The first gap of a non-separable two-dimensional optical lattice, without searching the zone

An atom in the infinite continuum has H = −(∂x² + ∂y²) + V, of period 2π in each coordinate, with

V = −3 C₁ − 1.5 C₂ − 0.2 C₃
C₁ = cos x
C₂ = cos y
C₃ = cos x cos y

All quantities are dimensionless, and Eₙ(k) is the nth Bloch level. Bound Δ = min E₂(k) − max E₁(k).

Bounds are rounded outwards (lower ones down, upper ones up). Percentages and bounds on Δ come from the printed numbers.

First compare with separable potentials. For factors in [−1, 1], a product falls short of 1 by at most the sum of their shortfalls, and is at most the mean of their squares. Both bounds are exact at the origin:

−1 + cos x + cos y ≤ C₃ ≤ 1/2 + (1/4) cos 2x + (1/4) cos 2y
V ≥ V₋ = −0.1 − 3 cos x − 0.05 cos 2x − 1.5 cos y − 0.05 cos 2y
V ≤ V₊ = 0.2 − 3.2 cos x − 1.7 cos y

Their bands are sums of one-dimensional bands, whose edges are periodic or antiperiodic levels. Leaving out the constants:

axis | V₋: band 1 starts above | V₋: band 2 starts above | V₊: band 1 ends below
x | −1.863 | 0.320 | −2.000
y | −0.722 | 0.646 | −0.841

So E₁ ≤ 0.2 − 2 − 0.841 = −2.641 and, exciting along y, E₂ ≥ −0.1 − 1.863 + 0.646 = −1.317. That proves Δ ≥ 1.324.

Next put walls at x, y = ±π. Every Bloch state is allowed by free (Neumann) walls, and every state within hard (Dirichlet) walls obeys any Bloch condition. So at all k, E₂ is at least the second free level N₂, and E₁ at most the first hard level D₁. The box's states separate by parity. Term by term, V ≥ v = −(3×1 + 1.5×1 + 0.2×1) = −4.7.

The factor cosⁿ(x/2) vanishes on the walls, and has ⟨−∂x²⟩ = n²/(8n − 4) and ⟨cos hx⟩ = n!²/[(n − h)!(n + h)!]. The product with n = 4 and 3 has kinetic energy 4/7 + 9/20, and ⟨C₁⟩ = 4/5, ⟨C₂⟩ = 3/4 and ⟨C₃⟩ = 3/5. So D₁ ≤ −2.623.

N₂ is the least of the second all-even free level and the other parities' lowest ones.

In large bases of sines and cosines, Ritz's method and a Schur complement, with V ≥ −4.7 on the omitted functions, give:

walls | first function | its energy | lowest level | second level
free | 1 | 0 | [−2.664, −2.663] | [−0.266, −0.265]
free | sin(y/2) | 1 | [−1.22025, −1.22024] | –
free | sin(x/2) | 1.75 | [−0.457, −0.456] | –
free | sin(x/2) sin(y/2) | 2.7 | [0.930, 0.931] | –
hard | cos(x/2) cos(y/2) | −1.8 | [−2.65319, −2.65318] | –

So N₂ ≥ −1.22025, from the sin(y/2) level, D₁ ≤ −2.65318, and Δ ≥ 1.43293. Conversely, E₂ ≤ −1.22024 at k = (0, 1/2) and E₁ ≥ −2.65319 at (1/2, 1/2), so Δ ≤ 1.43295. Reflected in the walls, a box's states are Bloch states, and here the walls lose nothing within the precision. Smaller bases, with at least one function for each level, fall short of that upper bound on Δ as follows.

kinetic energy up to | free functions | N₂ ≥ | D₁ ≤ | Δ ≥ | relative shortfall | time
1 | 6 | −4.30 | −1.79 | −2.51 | 275% | 10 ms
2.5 | 13 | −2.79 | −2.54 | −0.25 | 117% | 23 ms
5 | 22 | −1.34 | −2.60 | 1.26 | 12% | 10 ms
10 | 39 | −1.2228 | −2.6521 | 1.4293 | 0.25% | 11 ms
20 | 71 | −1.22025 | −2.65317 | 1.43292 | 0.0021% | 12 ms

Moving one pair of walls to 0 and 2π gives N₂ ≥ −2.663 and D₁ ≤ −0.446 for x; N₂ ≥ −2.655 and D₁ ≤ −1.219 for y. Each of these fails to separate the bands.